A one-dimensional mixture of one Bose gas and two Fermi gases with contact repulsion

Spinless particles fill an infinite line, with ħ = 1, total density 1 and pair potentials λc δ(x − x′). We bound the ground-state energy per particle, E, at λ = 0.05, 0.1, 0.5 and 10.

Species | Density | Mass | c with A | c with B | c with C
A (boson) | 0.5 | 1 | 4 | 3 | 2
B (fermion) | 0.2 | 1 | 3 | – | 1
C (fermion) | 0.3 | 1 | 2 | 1 | –

Bounds on E and e(γ) are rounded outwards (lower ones down, upper ones up). Gaps come from the printed numbers.

A Lieb–Liniger gas of density n, inverse mass μ and coupling g has the energy density μn³e(γ)/2, with γ = g/(μn). Here e rises from γ at weak coupling to π²/3, and is enclosed from its integral equation, at the unrounded γ. The lowest state of any symmetry is bosonic, so this is a lower bound for any set of species that share μ and g. Split H into such pieces, where the μ's of those that hold a species add to at most its 1/mass, and the g's of those that hold a pair to at most its λc. The pieces' energies add to a lower bound. Like fermions never meet, so their coupling counts as ∞.

λ | Piece | n | μ | g | γ | e(γ) ≥ | Energy
0.05 | ABC | 1 | 0.06 | 0.05 | 0.833 | 0.5547 | 0.01664
0.05 | AB | 0.7 | 0.24 | 0.1 | 0.595 | 0.4230 | 0.01741
0.05 | AC | 0.8 | 0.057 | 0.05 | 1.10 | 0.6854 | 0.01000
0.05 | B | 0.2 | 0.7 | ∞ | ∞ | 3.289 | 0.00921
0.05 | C | 0.3 | 0.883 | ∞ | ∞ | 3.289 | 0.03921
So E ≥ 0.0924.
0.1 | ABC | 1 | 0.12 | 0.1 | 0.833 | 0.5547 | 0.03328
0.1 | AB | 0.7 | 0.48 | 0.2 | 0.595 | 0.4230 | 0.03482
0.1 | AC | 0.8 | 0.11 | 0.1 | 1.14 | 0.7041 | 0.01983
0.1 | B | 0.2 | 0.4 | ∞ | ∞ | 3.289 | 0.00526
0.1 | C | 0.3 | 0.77 | ∞ | ∞ | 3.289 | 0.03419
So E ≥ 0.1273.
0.5 | ABC | 1 | 0.3 | 0.5 | 1.67 | 0.9283 | 0.1392
0.5 | AB | 0.7 | 0.47 | 1 | 3.04 | 1.362 | 0.1098
0.5 | AC | 0.8 | 0.23 | 0.5 | 2.72 | 1.275 | 0.0751
0.5 | B | 0.2 | 0.23 | ∞ | ∞ | 3.289 | 0.0030
0.5 | C | 0.3 | 0.47 | ∞ | ∞ | 3.289 | 0.0209
So E ≥ 0.348.
10 | ABC | 1 | 0.95 | 10 | 10.5 | 2.346 | 1.114
10 | AC | 0.8 | 0.0483 | 10 | 259 | 3.239 | 0.040
10 | A | 0.5 | 0.0017 | 20 | 23500 | 3.288 | 0.0003
10 | B | 0.2 | 0.05 | ∞ | ∞ | 3.289 | 0.001
10 | C | 0.3 | 0.0017 | ∞ | ∞ | 3.289 | 0.00008
So E ≥ 1.15. Unused coupling: AB 20.

From above, a group of species shares one Lieb–Liniger wavefunction, with μ averaged over its particles and g over its pairs. Groups that overlap are independent, and add the mean field λc n n′ for each two of their species. Separate domains divide the line; n is then the density inside one, and its energy is weighted by its share.

λ | Group | Domain (share) | n | μ | g | γ | e(γ) ≤ | Energy
0.05 | A | 1 (1) | 0.5 | 1 | 0.2 | 0.400 | 0.3030 | 0.01894
0.05 | B | 1 (1) | 0.2 | 1 | ∞ | ∞ | 3.290 | 0.01316
0.05 | C | 1 (1) | 0.3 | 1 | ∞ | ∞ | 3.290 | 0.04442
Mean field adds 0.03300, so E ≤ 0.1096.
0.1 | A | 1 (1) | 0.5 | 1 | 0.4 | 0.800 | 0.5372 | 0.03358
0.1 | B | 1 (1) | 0.2 | 1 | ∞ | ∞ | 3.290 | 0.01316
0.1 | C | 1 (1) | 0.3 | 1 | ∞ | ∞ | 3.290 | 0.04442
Mean field adds 0.06600, so E ≤ 0.1572.
0.5 | A | 1 (1) | 0.5 | 1 | 2 | 4.00 | 1.585 | 0.0991
0.5 | B | 1 (1) | 0.2 | 1 | ∞ | ∞ | 3.290 | 0.0132
0.5 | C | 1 (1) | 0.3 | 1 | ∞ | ∞ | 3.290 | 0.0444
Mean field adds 0.3300, so E ≤ 0.487.
10 | A | 1 (0.49) | 50/49 | 1 | 40 | 39.2 | 2.980 | 0.776
10 | BC | 2 (0.51) | 50/51 | 1 | ∞ | ∞ | 3.290 | 0.791
So E ≤ 1.57.

Method | λ = 0.05 | λ = 0.1 | λ = 0.5 | λ = 10
E ≥, pieces of one species (0.02 s per λ) | 0.0765 | 0.0911 | 0.156 | 0.25
E ≥, pieces of up to two species (0.05 s) | 0.0878 | 0.1180 | 0.307 | 0.75
E ≥, pieces of up to three species (0.07 s) | 0.0924 | 0.1273 | 0.348 | 1.15
E ≤, all independent | 0.1096 | 0.1572 | 0.487 | 6.86
E ≤, one group | 1.6450 | 1.6450 | 1.645 | 1.65
E ≤, all apart | 0.4296 | 0.5273 | 0.906 | 1.57
E ≤, best grouping | 0.1096 | 0.1572 | 0.487 | 1.57
best gap/upper bound | 16% | 19% | 29% | 27%